Cluster expansion of a lattice gas on the breathing kagome lattice: how to share the energy among clusters

The infinite breathing kagome lattice has sites (0,0), (2,0), (0,2), repeated with periods (5,0) and (0,5), with metric R² = x² + xy + y². Each site has an occupation n = 0 or 1, and H = Σ V nᵢnⱼ + Σ W nᵢnⱼnₖ − Σ μ nᵢ, counting each pair once, with couplings labelled by symmetry class. W₁ acts on every image of the equilateral triangle (0,0), (2,0), (0,2) (1/3 per site). W₂ acts on every image of the equilateral triangle (0,−3), (−3,0), (0,0) (1/3 per site).

class | R² | example | pairs per site
1 | 4 | (0,0) to (2,0) | 1
2 | 9 | (−3,0) to (0,0) | 1

Bound the ground-state energy per site, E₀, for (V₁, V₂, W₁, W₂, μ) = (3, 1, −1, −1, 3), (4, 1, −1, 1, 9) and (8, −2, 1, 1, 10).

With spatial averages θ = ⟨n⟩, P = ⟨nᵢnⱼ⟩ and T = ⟨nᵢnⱼnₖ⟩, the energy per site is E = V₁P₁ + V₂P₂ + (1/3)W₁T₁ + (1/3)W₂T₂ − μθ. If a cluster's energy ε averages to E over its symmetry images, then E₀ ≥ min ε. Equal shares divide each coefficient by the number of such terms in the cluster. Optimized shares, from a linear program, move weight between terms that are congruent under the lattice's symmetries. Consistent marginals also allow differences of congruent products that are not in H, which average to zero too. Every bound is checked exactly on all states. The clusters need not be nested, and a site's letter also stands for its value.

sites | cluster | terms in θ, P₁, P₂, T₁, T₂ | states up to symmetry
5 | a (0,−3), b (−3,0), c (0,0), d (2,0), e (0,2) | 5, 3, 3, 1, 1 | 20
7 | a (0,−3), b (−5,0), c (−3,0), d (0,0), e (2,0), f (−5,2), g (0,2) | 7, 6, 3, 2, 1 | 72
9 | a (0,−3), b (5,−3), c (−3,0), d (0,0), e (2,0), f (5,0), g (0,2), k (−3,5), l (0,5) | 9, 3, 9, 1, 3 | 104
12 | a (5,−3), b (0,0), c (2,0), d (5,0), e (7,0), f (0,2), g (5,2), k (−3,5), l (0,5), m (2,5), o (5,5), p (0,7) | 12, 9, 9, 3, 3 | 752

The 5-site cluster can be checked by hand. The table below lists its states up to symmetry, with their sums of the terms in θ, P₁, P₂, T₁, T₂, and their energies.
For (3, 1, −1, −1, 3), equal shares for (θ, P₁, P₂, T₁, T₂) are (−3/5, 1, 1/3, −1/3, −1/3), which gives ε₁ ≥ −22/15. Adding −(1/15)(d + e) − (2/5)c + (4/15)(a + b), which averages to 0, gives ε₁′ ≥ −1.
For (4, 1, −1, 1, 9), equal shares are (−9/5, 4/3, 1/3, −1/3, 1/3), which gives ε₂ ≥ −83/15. Adding −(1/5)(d + e) + (1/5)(a + b) − (3/5)(ac + bc) + (6/5)ab, which averages to 0, gives ε₂′ ≥ −13/3.
For (8, −2, 1, 1, 10), equal shares are (−2, 8/3, −2/3, 1/3, 1/3), which gives ε₃ ≥ −23/3. Adding −(17/9)(d + e) − (2/9)c + 2(a + b) − (1/3)(ac + bc) + (2/3)ab, which averages to 0, gives ε₃′ ≥ −46/9.

abcde | sums of its terms | 15ε₁ | 3ε₁′ | 15ε₂ | 15ε₂′ | 3ε₃ | 9ε₃′
00000 | 0, 0, 0, 0, 0 | 0 | 0 | 0 | 0 | 0 | 0
00001 | 1, 0, 0, 0, 0 | −9 | −2 | −27 | −30 | −6 | −35
00011 | 2, 1, 0, 0, 0 | −3 | −1 | −34 | −40 | −4 | −46
00100 | 1, 0, 0, 0, 0 | −9 | −3 | −27 | −27 | −6 | −20
00101 | 2, 1, 0, 0, 0 | −3 | −2 | −34 | −37 | −4 | −31
00111 | 3, 3, 0, 1, 0 | 13 | 1 | −26 | −32 | 7 | −15
01000 | 1, 0, 0, 0, 0 | −9 | −1 | −27 | −24 | −6 | 0
01001 | 2, 0, 0, 0, 0 | −18 | −3 | −54 | −54 | −12 | −35
01010 | 2, 0, 0, 0, 0 | −18 | −3 | −54 | −54 | −12 | −35
01011 | 3, 1, 0, 0, 0 | −12 | −2 | −61 | −64 | −10 | −46
01100 | 2, 0, 1, 0, 0 | −13 | −3 | −49 | −55 | −14 | −29
01101 | 3, 1, 1, 0, 0 | −7 | −2 | −56 | −65 | −12 | −40
01110 | 3, 1, 1, 0, 0 | −7 | −2 | −56 | −65 | −12 | −40
01111 | 4, 3, 1, 1, 0 | 9 | 1 | −48 | −60 | −1 | −24
11000 | 2, 0, 1, 0, 0 | −13 | −1 | −49 | −25 | −14 | 0
11001 | 3, 0, 1, 0, 0 | −22 | −3 | −76 | −55 | −20 | −35
11011 | 4, 1, 1, 0, 0 | −16 | −2 | −83 | −65 | −18 | −46
11100 | 3, 0, 3, 0, 1 | −17 | −3 | −61 | −55 | −23 | −35
11101 | 4, 1, 3, 0, 1 | −11 | −2 | −68 | −65 | −21 | −46
11111 | 5, 3, 3, 1, 1 | 5 | 1 | −60 | −60 | −10 | −30

For (3, 1, −1, −1, 3), take particles only where x + y ≡ 0 mod 5 (3-site cell). Its moments (θ, P₁, P₂, T₁, T₂) are (1/3, 0, 0, 0, 0), so E₀ ≤ −1. The table gives a lowest state of each cluster under equal shares, and its lower bounds. Gaps, in brackets, are relative to the ordering energy (a uniformly random configuration’s energy minus this one’s), −7/12 + 1 = 5/12. Consistent marginals gain nothing over optimized shares on these clusters.

sites | lowest state | equal | optimized
5 | 11001 | −22/15 (112%) | −1
7 | 1000011 | −9/7 (69%) | −1
9 | 111001111 | −17/9 (213%) | −1
12 | 110010010011 | −3/2 (120%) | −1

So E₀ = −1. On 5 sites equal shares pick 11001, which, averaged over the cluster's symmetries, gives ⟨a⟩ = 1 but ⟨d⟩ = 1/2, although these are congruent.

For (4, 1, −1, 1, 9), take vacancies only where x ≡ 2 mod 5 (3-site cell). Its moments are (2/3, 1/3, 1/3, 0, 0), so E₀ ≤ −13/3. Gaps, in brackets, are relative to the ordering energy, −13/4 + 13/3 = 13/12. Consistent marginals gain nothing over optimized shares on these clusters.

sites | lowest state | equal | optimized
5 | 11011 | −83/15 (111%) | −13/3
7 | 1100111 | −107/21 (70%) | −13/3
9 | 111001111 | −19/3 (185%) | −13/3
12 | 110111010111 | −61/12 (69%) | −13/3

So E₀ = −13/3. On 5 sites equal shares pick 11011, which gives ⟨ab⟩ = 1 but ⟨ac⟩ = 0.

For (8, −2, 1, 1, 10), take vacancies only where x − y ≡ 0 mod 3 (9-site cell). Its moments are (2/3, 1/3, 2/3, 0, 2/3), so E₀ ≤ −46/9. Gaps, in brackets, are relative to the ordering energy, −41/12 + 46/9 = 61/36. Consistent marginals gain nothing over optimized shares on these clusters.

sites | lowest state | equal | optimized
5 | 11100 | −23/3 (151%) | −46/9
7 | 1011011 | −43/7 (61%) | −46/9
9 | 111001111 | −79/9 (216%) | −46/9
12 | 101101111110 | −13/2 (82%) | −46/9

So E₀ = −46/9.

The linear programs for the two largest clusters took 0.06 s on 9 sites and 0.2 s on 12 sites.